Testing eleven moments of two boson modes

The a are boson annihilation operators. Does any state have these means?
  (a) ⟨a₂²⟩ = −0.1, ⟨a₂³⟩ = 0.3, ⟨a₁²a₂⟩ = 0, ⟨a₁†a₁⟩ = 2.25, ⟨a₂†a₂⟩ = 0.05, ⟨a₂†a₂²⟩ = 0, ⟨a₂†a₂³⟩ = −0.1, ⟨a₁†²a₁²⟩ = 1.7, ⟨a₂†²a₁²⟩ = −0.1, ⟨a₂†²a₂²⟩ = 0, ⟨a₂†a₁²a₂⟩ = −0.1
  (b) ⟨a₂²⟩ = −1, ⟨a₂³⟩ = −0.1, ⟨a₁²a₂⟩ = 0.3, ⟨a₁†a₁⟩ = 0.7, ⟨a₂†a₂⟩ = 0.5, ⟨a₂†a₂²⟩ = 0, ⟨a₂†a₂³⟩ = −0.2, ⟨a₁†²a₁²⟩ = 0.3, ⟨a₂†²a₁²⟩ = 1.1, ⟨a₂†²a₂²⟩ = 0.6, ⟨a₂†a₁²a₂⟩ = 0.2
  (c) ⟨a₂²⟩ = −0.8, ⟨a₂³⟩ = 0.4, ⟨a₁²a₂⟩ = −0.5, ⟨a₁†a₁⟩ = 0.8, ⟨a₂†a₂⟩ = 0.3, ⟨a₂†a₂²⟩ = 0, ⟨a₂†a₂³⟩ = −0.1, ⟨a₁†²a₁²⟩ = 0.5, ⟨a₂†²a₁²⟩ = −0.3, ⟨a₂†²a₂²⟩ = 0.6, ⟨a₂†a₁²a₂⟩ = 0.4
  (d) ⟨a₂²⟩ = −0.2, ⟨a₂³⟩ = 0.2, ⟨a₁²a₂⟩ = −0.5, ⟨a₁†a₁⟩ = 0.05, ⟨a₂†a₂⟩ = 0.2, ⟨a₂†a₂²⟩ = 0.3, ⟨a₂†a₂³⟩ = 0.3, ⟨a₁†²a₁²⟩ = 0.1, ⟨a₂†²a₁²⟩ = −0.4, ⟨a₂†²a₂²⟩ = 0.4, ⟨a₂†a₁²a₂⟩ = 0

(a) For A = x₁·a₂ + x₂·a₁†² + x₃·a₂†² + x₄·a₂†a₂ with real x, every state has ⟨A†A⟩ = xᵀMx ≥ 0. Here Mᵢⱼ is the real part of ⟨Oᵢ†Oⱼ⟩, for the operators O in A. The given means are real, so the adjoint of each operator has the same mean:
  M₁₁ = ⟨a₂†a₂⟩; M₁₂ = ⟨a₁²a₂⟩; M₁₃ = ⟨a₂³⟩; M₁₄ = ⟨a₂†a₂²⟩
  M₂₂ = 2 + 4⟨a₁†a₁⟩ + ⟨a₁†²a₁²⟩; M₂₃ = ⟨a₂†²a₁²⟩; M₂₄ = ⟨a₂†a₁²a₂⟩
  M₃₃ = 2 + 4⟨a₂†a₂⟩ + ⟨a₂†²a₂²⟩; M₃₄ = 2⟨a₂²⟩ + ⟨a₂†a₂³⟩
  M₄₄ = ⟨a₂†a₂⟩ + ⟨a₂†²a₂²⟩
With the given numbers, M = [[0.05, 0, 0.3, 0], [0, 12.7, −0.1, −0.1], [0.3, −0.1, 2.2, −0.3], [0, −0.1, −0.3, 0.05]]. No principal 2 × 2 minor is negative. Completing squares,
  20xᵀMx = (x₁ + 6x₃)² + (−2x₂ − 6x₃ + x₄)² + (2/125)(125x₂ − 7x₃)² − (3598/125)x₃².

The squared forms are independent, so a negative coefficient makes xᵀMx negative for some x, and no state has these means. For example, A = 3a₂ − 3a₂†a₂ − a₂†² demands 2 + 12⟨a₂²⟩ + 22⟨a₂†a₂⟩ − 6⟨a₂³⟩ − 18⟨a₂†a₂²⟩ + 6⟨a₂†a₂³⟩ + 10⟨a₂†²a₂²⟩ ≥ 0, but 2 + 12·(−0.1) + 22·0.05 − 6·0.3 + 6·(−0.1) = −0.5.

(b) With the given numbers, M = [[0.5, 0.3, −0.1, 0], [0.3, 5.1, 1.1, 0.2], [−0.1, 1.1, 4.6, −2.2], [0, 0.2, −2.2, 1.1]]. Completing squares,
  10xᵀMx = (1/5)(5x₁ + 3x₂ − x₃)² + (1/11)(2x₂ − 22x₃ + 11x₄)² + (1/5)(26x₂ + 3x₃)² − (950/11)x₂².

No state has these means: A = a₂ − a₁†² + 4a₂†a₂ + 2a₂†² demands 10 + 4⟨a₁†a₁⟩ + 32⟨a₂²⟩ + 33⟨a₂†a₂⟩ − 2⟨a₁²a₂⟩ + 4⟨a₂³⟩ + 8⟨a₂†a₂²⟩ − 8⟨a₂†a₁²a₂⟩ − 4⟨a₂†²a₁²⟩ + ⟨a₁†²a₁²⟩ + 16⟨a₂†a₂³⟩ + 20⟨a₂†²a₂²⟩ ≥ 0, but 10 + 4·0.7 + 32·(−1) + 33·0.5 − 2·0.3 + 4·(−0.1) − 8·0.2 − 4·1.1 + 0.3 + 16·(−0.2) + 20·0.6 = −0.6.

(c) With the given numbers, M = [[0.3, −0.5, 0.4, 0], [−0.5, 5.7, −0.3, 0.4], [0.4, −0.3, 3.8, −1.7], [0, 0.4, −1.7, 0.9]]. Completing squares,
  10xᵀMx = (1/3)(3x₁ − 5x₂ + 4x₃)² + (1/9)(4x₂ − 17x₃ + 9x₄)² + (1/45)(101x₂ + 5x₃)² − (899/5)x₂².

No state has these means: A = 4a₂ + a₁†² − 6a₂†a₂ − 3a₂†² demands 20 + 4⟨a₁†a₁⟩ + 72⟨a₂²⟩ + 88⟨a₂†a₂⟩ + 8⟨a₁²a₂⟩ − 24⟨a₂³⟩ − 48⟨a₂†a₂²⟩ − 12⟨a₂†a₁²a₂⟩ − 6⟨a₂†²a₁²⟩ + ⟨a₁†²a₁²⟩ + 36⟨a₂†a₂³⟩ + 45⟨a₂†²a₂²⟩ ≥ 0, but 20 + 4·0.8 + 72·(−0.8) + 88·0.3 + 8·(−0.5) − 24·0.4 − 12·0.4 − 6·(−0.3) + 0.5 + 36·(−0.1) + 45·0.6 = −0.7.

(d) With the given numbers, M = [[0.2, −0.5, 0.2, 0.3], [−0.5, 2.3, −0.4, 0], [0.2, −0.4, 3.2, −0.1], [0.3, 0, −0.1, 0.6]]. Completing squares,
  10xᵀMx = (1/6)(3x₁ − x₃ + 6x₄)² + (1/2)(x₁ − 10x₂ + 5x₃)² + (1/174)(63x₂ + 58x₃)² − (2889/58)x₂².

No state has these means: A = 3a₂ + a₁†² − a₂†a₂ demands 2 + 4⟨a₁†a₁⟩ + 10⟨a₂†a₂⟩ + 6⟨a₁²a₂⟩ − 6⟨a₂†a₂²⟩ − 2⟨a₂†a₁²a₂⟩ + ⟨a₁†²a₁²⟩ + ⟨a₂†²a₂²⟩ ≥ 0, but 2 + 4·0.05 + 10·0.2 + 6·(−0.5) − 6·0.3 + 0.1 + 0.4 = −0.1.